Cutting perylene into fragments: lower bounds in the Hubbard model

The molecule is C₂₀H₁₂, with the SMILES c1cc2cccc3c4cccc5cccc(c(c1)c23)c54. Its 20 carbons, numbered in that order, have one π orbital each, and the 24 bonds are 1–2–…–18, 1–18, 3–19, 7–19, 8–20, 12–20, 16–20 and 17–19. The Hamiltonian is H = −Σ tᵢⱼhᵢⱼ + U Σ nᵢ↑nᵢ↓, where hᵢⱼ = Σσ (c†ᵢσ cⱼσ + h.c.) hops along a bond. The hopping tᵢⱼ is 0.9 on 7–8 and 16–17, and 1 on the other bonds, with U = 2.

We bound E₀, the lowest energy of this finite lattice model with 20 π electrons, using interacting pieces of at most six atoms.

Bounds are rounded outwards (lower ones down, upper ones up), unless marked “about”. Gaps and percentages come from the printed numbers.

From above, the best determinant found gives −18.086 and a matrix-product state of bond dimension 300 gives E₀ ≤ −19.341, with a hopping energy of −26.8. For a lower bound, put xᵢ = nᵢ − 1 and qᵢ = xᵢ²/2. Since Σxᵢ = 0, the on-site terms equal 2Σqᵢ. If H is cut into pieces, E₀ is at least the sum of their lowest eigenvalues, each taken over all electron numbers N and spins S (Anderson's bound).

Start with the stars (an atom and its neighbours). Each term is shared equally among those of the 20 pieces that contain it. Like pieces share a row.

piece | how many | N, S | energy ≥
−(1/2)(h₁₂ + h₂₃) + (2/3)(q₁ + q₂) + (1/2)q₃ | 8 | 3, 1/2 | −1.0743
−(1/2)(h₁₂ + h₁,₁₈) + (2/3)(q₁ + q₂ + q₁₈) | 4 | 3, 1/2 | −1.0513
−(1/2)(h₂₃ + h₃₄ + h₃,₁₉) + (2/3)(q₂ + q₄) + (1/2)(q₃ + q₁₉) | 2 | 4, 1 | −1.3877
−(1/2)(h₃,₁₉ + h₇,₁₉ + h₁₇,₁₉) + (1/2)(q₃ + q₇ + q₁₇ + q₁₉) | 2 | 4, 1 | −1.4242
−0.5(h₆₇ + h₇,₁₉) − 0.45h₇₈ + (2/3)q₆ + 0.5(q₇ + q₈ + q₁₉) | 4 | 4, 1 | −1.3506

So E₀ ≥ −8×1.0743 − 4×1.0513 − 2×1.3877 − 2×1.4242 − 4×1.3506 = −23.8258. The pieces' ground states disagree: ⟨h₂₃⟩ is 1.11 in {2, 3, 4, 19} but 1.41 in {1, 2, 3} (the symmetry-averaged trial state has 1.05), and ⟨q₇⟩ is 0.100 in {7, 8, 9, 20} but 0.219 in {6, 7, 8, 19} (the trial state has 0.191). Moving a little of a term to the piece where it contributes the higher energy raises the sum.

The next table tunes the shares, then adds a free-electron piece that spans the whole graph (its minimum is −Σ|one-electron levels|), and then lets overlapping pieces trade terms Sᵢ·Sⱼ, xᵢxⱼ and longer hops that cancel in the sum.

pieces | how many | atoms in each | equal | tuned | free piece | trades | gap/hopping energy | seconds
bonds | 24 | 2 | −38.67 | −38.64 | −25.75 | −25.75 | 24% | 0.6
stars | 20 | 3–4 | −23.83 | −22.06 | −21.94 | −21.82 | 9.3% | 1.1
connected triples | 36 | 3 | −26.49 | −25.14 | −22.86 | −22.79 | 13% | 1.9
hexagons | 5 | 6 | −23.09 | −23.08 | −21.60 | −21.48 | 8.0% | 3.0
connected sets of four | 64 | 4 | −26.98 | −21.70 | −21.62 | −20.91 | 5.9% | 5.5
bonds with all their neighbours | 24 | 4–6 | −23.99 | −21.50 | −21.42 | −20.26 | 3.4% | 18

For the bonds with all their neighbours, the three steps remove 54%, 2% and 25% of the equal shares' gap. The connected sets of four end above the hexagons, although the latter have up to six atoms. Without the free piece, the tuned bonds do worse than simply dropping U, which gives about −28.09.

Here is a whole certificate on the bonds with all their neighbours, with the shares from the column “free piece” rounded. Four pieces are left with no terms. Copies are images under the symmetries of H. A piece's slack is its mean in the symmetry-averaged trial state less its bound.

piece | copies | N, S | energy ≥ | slack
−0.06h₁₂ − 0.39h₂₃ − 0.33h₃₄ − 0.27h₃,₁₉ − 0.08q₁ + 0.62q₂ + 1.09q₃ + 0.08q₄ + 0.04q₁₉ | 4 | 5, 1/2 | −0.879 | 0.097
−0.31h₁₂ − 0.22h₁,₁₈ − 0.07h₂₃ + 0.68q₁ + 0.64q₂ − 0.09q₃ + 0.26q₁₈ | 4 | 3, 1/2 or 5, 1/2 | −0.541 | 0.057
−0.49h₁₂ − 0.59h₁,₁₈ − 0.14h₁₇,₁₈ + 1.39q₁ + 0.66q₂ − 0.19q₁₇ + 1.15q₁₈ | 4 | 4, 0 | −1.100 | 0.111
−0.03h₁,₁₈ − 0.06h₁₆,₁₇ − 0.13h₁₇,₁₈ − 0.08h₁₇,₁₉ + 0.01q₁ − 0.01q₁₆ + 0.37q₁₇ + 0.22q₁₈ + 0.03q₁₉ | 4 | 4, 0 or 6, 0 | −0.240 | 0.033
−0.11h₃,₁₉ − 0.49h₆₇ − 0.28h₇₈ − 0.54h₇,₁₉ − 0.12h₁₇,₁₉ + 0.37q₆ + 1.86q₇ − 0.03q₈ + 0.93q₁₉ | 4 | tie, 5 to 7 electrons | −1.164 | 0.159
−0.14(h₁₂ + h₄₅ + h₁₀,₁₁ + h₁₃,₁₄) − 0.16(h₁,₁₈ + h₅₆ + h₉,₁₀ + h₁₄,₁₅) − 0.21(h₂₃ + h₃₄ + h₁₁,₁₂ + h₁₂,₁₃) − 0.24(h₃,₁₉ + h₆₇ + h₈₉ + h₁₂,₂₀ + h₁₅,₁₆ + h₁₇,₁₈) − 0.22(h₇₈ + h₁₆,₁₇) − 0.26(h₇,₁₉ + h₈,₂₀ + h₁₆,₂₀ + h₁₇,₁₉) | 1 | free | −5.738 | 0.264

So E₀ ≥ −4×0.879 − 4×0.541 − 4×1.100 − 4×0.240 − 4×1.164 − 5.738 = −21.434. The slacks of all copies add up to 2.092, which is this certificate's gap up to rounding, and 30% of that lies in the piece on {3, 6, 7, 8, 17, 19} and its images. The best entry in the table of all the cuts gives −20.26 ≤ E₀ ≤ −19.341.